Building the Kantorovich potential of six electrons on 11 sites of a square lattice

A finite lattice model has six electrons, at most one per site. The sites are A (0,0), B (1,0), C (2,0), D (3,0), E (1,1), F (2,1), G (0,2), H (1,2), J (3,2), K (1,3), L (2,3):

  A B C D
    E F
  G H   J
    K L

The softened Coulomb pair energy 200/√(r² + 1) is rounded to w = 141, 115, 89, 82, 67, 63, 60, 53 at squared distances r² = 1, 2, 4, 5, 8, 9, 10, 13. The mean occupations are ρ = A 0.6, B 0.7, C 0.8, D 0.9, E 0.5, F 0.6, G 0.4, H 0.4, J 0.5, K 0.3, L 0.3. A plan is a mixture of configurations (lists of occupied sites) with these means, and V is the least mean repulsion of any plan. No quantum state with these occupations has less.

The pair energies are
    B   C   D   E   F   G   H   J   K   L
A 141  89  63 115  82  89  82  53  60  53
B     141  89 141 115  82  89  67  63  60
C         141 115 141  67  82  82  60  63
D              82 115  53  67  89  53  60
E                 141 115 141  82  89  82
F                      82 115 115  82  89
G                         141  63 115  82
H                              89 141 115
J                                  82 115
K                                     141

Given any potential u on the sites, call a configuration's repulsion minus its sum of u its net energy. If c is the lowest of the 462 net energies, averaging gives V ≥ c + Σ u_i ρ_i. Start from the Hartree potential Σ_{j≠i} w_ij ρ_j, rounded: u = A 462, B 556, C 559, D 449, E 613, F 604, G 466, H 555, J 454, K 455, L 451. The lowest is ACEFJK, with c = 1388 − 462 − 559 − 613 − 604 − 454 − 455 = −1759, so V ≥ −1759 + 3093.8 = 1334.8.

If every lowest configuration has at most k electrons in a set S, but ρ(S) > k, raising u on S by δ gains δ(ρ(S) − k), until a fuller configuration ties. Each step scans many sets for an S with a large gain. It lists the configurations that are lowest, then one that ties with them soonest and its present net energy. A site written twice counts double, and is raised by 2δ.
1. S = ABCDGHK has ρ = 4.1 but gets 3 from ACEFJK. ABDFHL has 4 there, at 1335 − 462 − 556 − 449 − 604 − 555 − 451 = −1742, so δ = 17. Now u = (479, 573, 576, 466, 613, 604, 483, 572, 454, 472, 451), c = −1810, V ≥ 1353.5.
2. S = BCD has ρ = 2.4 but gets at most 2 from ABDFHL, ACEFJK. BCDEGL has 3 there, at 1373 − 573 − 576 − 466 − 613 − 483 − 451 = −1789, so δ = 21. Now u = (479, 594, 597, 487, 613, 604, 483, 572, 454, 472, 451), c = −1852, V ≥ 1361.9.
3. S = CDF has ρ = 2.3 but gets 2 from ABDFHL, BCDEGL, BCDGHL. ACDFHK has 3 there, at 1373 − 479 − 597 − 487 − 604 − 572 − 472 = −1838, so δ = 14. Now u = (479, 594, 611, 501, 613, 618, 483, 572, 454, 472, 451), c = −1880, V ≥ 1366.1.
4. S = ABCEFJ has ρ = 3.7 but gets at most 3 from ABDFHL, ACDFHK, BCDEGL, BCDFGK, BCDGHL. ACDEJK has 4 there, at 1255 − 479 − 611 − 501 − 613 − 454 − 472 = −1875, so δ = 5. Now u = (484, 599, 616, 501, 618, 623, 483, 572, 459, 472, 451), c = −1895, V ≥ 1369.6.
5. S = ABCDEFGHJ has ρ = 5.4 but gets 5 from ABDFHL, ACDEJK, ACDFHK, BCDEGL, BCDFGK, BCFGJK. BCDGHJ has 6 there, at 1342 − 599 − 616 − 501 − 483 − 572 − 459 = −1888, so δ = 7. Now u = (491, 606, 623, 508, 625, 630, 490, 579, 466, 472, 451), c = −1930, V ≥ 1372.4.
6. S = ABDEFGJ has ρ = 4.2 but gets at most 4 from ABDFHL, ACDEJK, ACDFHK, BCDEGL, BCDFGK, BCDGHJ, BCFGJK. BDEFGL has 5 there, at 1388 − 606 − 508 − 625 − 630 − 490 − 451 = −1922, so δ = 8. Now u = (499, 614, 623, 516, 633, 638, 498, 579, 474, 472, 451), c = −1962, V ≥ 1374.
7. S = CEFH has ρ = 2.3 but gets 2 from ABDFHL, ACDEJK, BCDEGL, BCDFGK, BCDGHJ, BCFGJK, BDEFGL. BCFGHJ has 3 there, at 1471 − 614 − 623 − 638 − 498 − 579 − 474 = −1955, so δ = 7. Now u = (499, 614, 630, 516, 640, 645, 498, 586, 474, 472, 451), c = −1976, V ≥ 1376.1.
8. S = ABCDFJ has ρ = 4.1 but gets at most 4 from ABDFHL, ACDEJK, BCDEGL, BCDFGK, BCDGHJ, BCFGHJ, BCFGJK, BDEFGL. ABCFHJ has 5 there, at 1483 − 499 − 614 − 630 − 645 − 586 − 474 = −1965, so δ = 11. Now u = (510, 625, 641, 527, 640, 656, 498, 586, 485, 472, 451), c = −2020, V ≥ 1377.2.
9. S = ABEG has ρ = 2.2 but gets 2 from ABCFHJ, ABDFHL, ACDEJK, BCDFGK, BCDGHJ, BCFGHJ, BCFGJK. ABDFGL has 3 there, at 1255 − 510 − 625 − 527 − 656 − 498 − 451 = −2012, so δ = 8. Now u = (518, 633, 641, 527, 648, 656, 506, 586, 485, 472, 451), c = −2036, V ≥ 1378.8.
10. S = BE has ρ = 1.2 but gets 1 from ABCFHJ, ABDFGL, ABDFHL, ACDEJK, BCDFGK, BCDGHJ, BCFGHJ, BCFGJK. BCDEGL has 2 there, at 1373 − 633 − 641 − 527 − 648 − 506 − 451 = −2033, so δ = 3. Now u = (518, 636, 641, 527, 651, 656, 506, 586, 485, 472, 451), c = −2039, V ≥ 1379.4.
11. S = CDEFH has ρ = 3.2 but gets at most 3 from ABCFHJ, ABDFGL, ABDFHL, ACDEJK, BCDEGL, BCDFGK, BCDGHJ, BCFGHJ, BCFGJK, BDEFGL. ACDEFK has 4 there, at 1428 − 518 − 641 − 527 − 651 − 656 − 472 = −2037, so δ = 2. Now u = (518, 636, 643, 529, 653, 658, 506, 588, 485, 472, 451), c = −2045, V ≥ 1379.8.
12. S = CDFJL has ρ = 3.1 but gets 3 from ABCFHJ, ABDFHL, ACDEFK, ACDEJK, BCDEGL, BCDFGK, BCDGHJ, BCFGHJ, BDEFGL. BCDFGL has 4 there, at 1380 − 636 − 643 − 529 − 658 − 506 − 451 = −2043, so δ = 2. Now u = (518, 636, 645, 531, 653, 660, 506, 588, 487, 472, 453), c = −2051, V ≥ 1380.
13. S = ABBCDDEFJ has ρ = 6.2 but gets at most 6 from ABCFHJ, ABDFHL, ACDEFK, ACDEJK, BCDEGL, BCDFGK, BCDFGL, BCDGHJ, BCFGHJ, BDEFGL. ABDFHJ has 7 there, at 1371 − 518 − 636 − 531 − 660 − 588 − 487 = −2049, so δ = 2. Now u = (520, 640, 647, 535, 655, 662, 506, 588, 489, 472, 453), c = −2063, V ≥ 1380.4.

The lowest configurations can now be mixed into ρ, and such a plan attains the bound:
probability | configuration | repulsion | sum of u
0.2 | ABDFHJ | 1371 | 3434
0.2 | ACDEFK | 1428 | 3491
0.2 | BCDEGL | 1373 | 3436
0.1 | ABCFHJ | 1483 | 3546
0.1 | ACDEJK | 1255 | 3318
0.1 | BCDFGL | 1380 | 3443
0.1 | BCDGHJ | 1342 | 3405
Hence V = 0.2·1371 + 0.2·1428 + 0.2·1373 + 0.1·1483 + 0.1·1255 + 0.1·1380 + 0.1·1342 = 1380.4, which is 166.43 below the mean field, Σ_{i<j} w_ij ρ_i ρ_j = 1546.83. Relative to that 166.43, the gap was 27% initially, 8.6% after step 3, 2.6% after step 7, 0.60% after step 10 and 0.24% after step 12.

Since c doesn't depend on ρ, the same u is a tangent bound for every other density:
charge moved | tangent bound | exact | an optimal plan
0.1 from F to D | 1380.4 − 0.1·127 = 1367.7 | 1368.5 | 0.2 ABDFHJ + 0.2 ACDEFK + 0.2 BCDEGL + 0.1 ABCDHJ + 0.1 ACDEJK + 0.1 BCDFGL + 0.1 BCDGHJ
0.2 from B to E | 1380.4 + 0.2·15 = 1383.4 | 1383.6 | 0.2 ACDEFK + 0.2 ACDEHJ + 0.2 BDEFGL + 0.1 ABCFHJ + 0.1 ACDEJK + 0.1 BCDFGL + 0.1 BCDGHJ
0.3 from H to K | 1380.4 − 0.3·116 = 1345.6 | 1346.2 | 0.2 ABDFGL + 0.2 ACDEJK + 0.2 BCDEJK + 0.1 ABCFHJ + 0.1 ACDEFK + 0.1 BCDFGK + 0.1 BCDFGL
0.4 from G to L | 1380.4 − 0.4·53 = 1359.2 | 1375.8 | 0.2 ABDFHL + 0.2 ACDEJL + 0.2 BCDEJK + 0.2 BCDFHL + 0.1 ABCFJK + 0.1 ACDEFL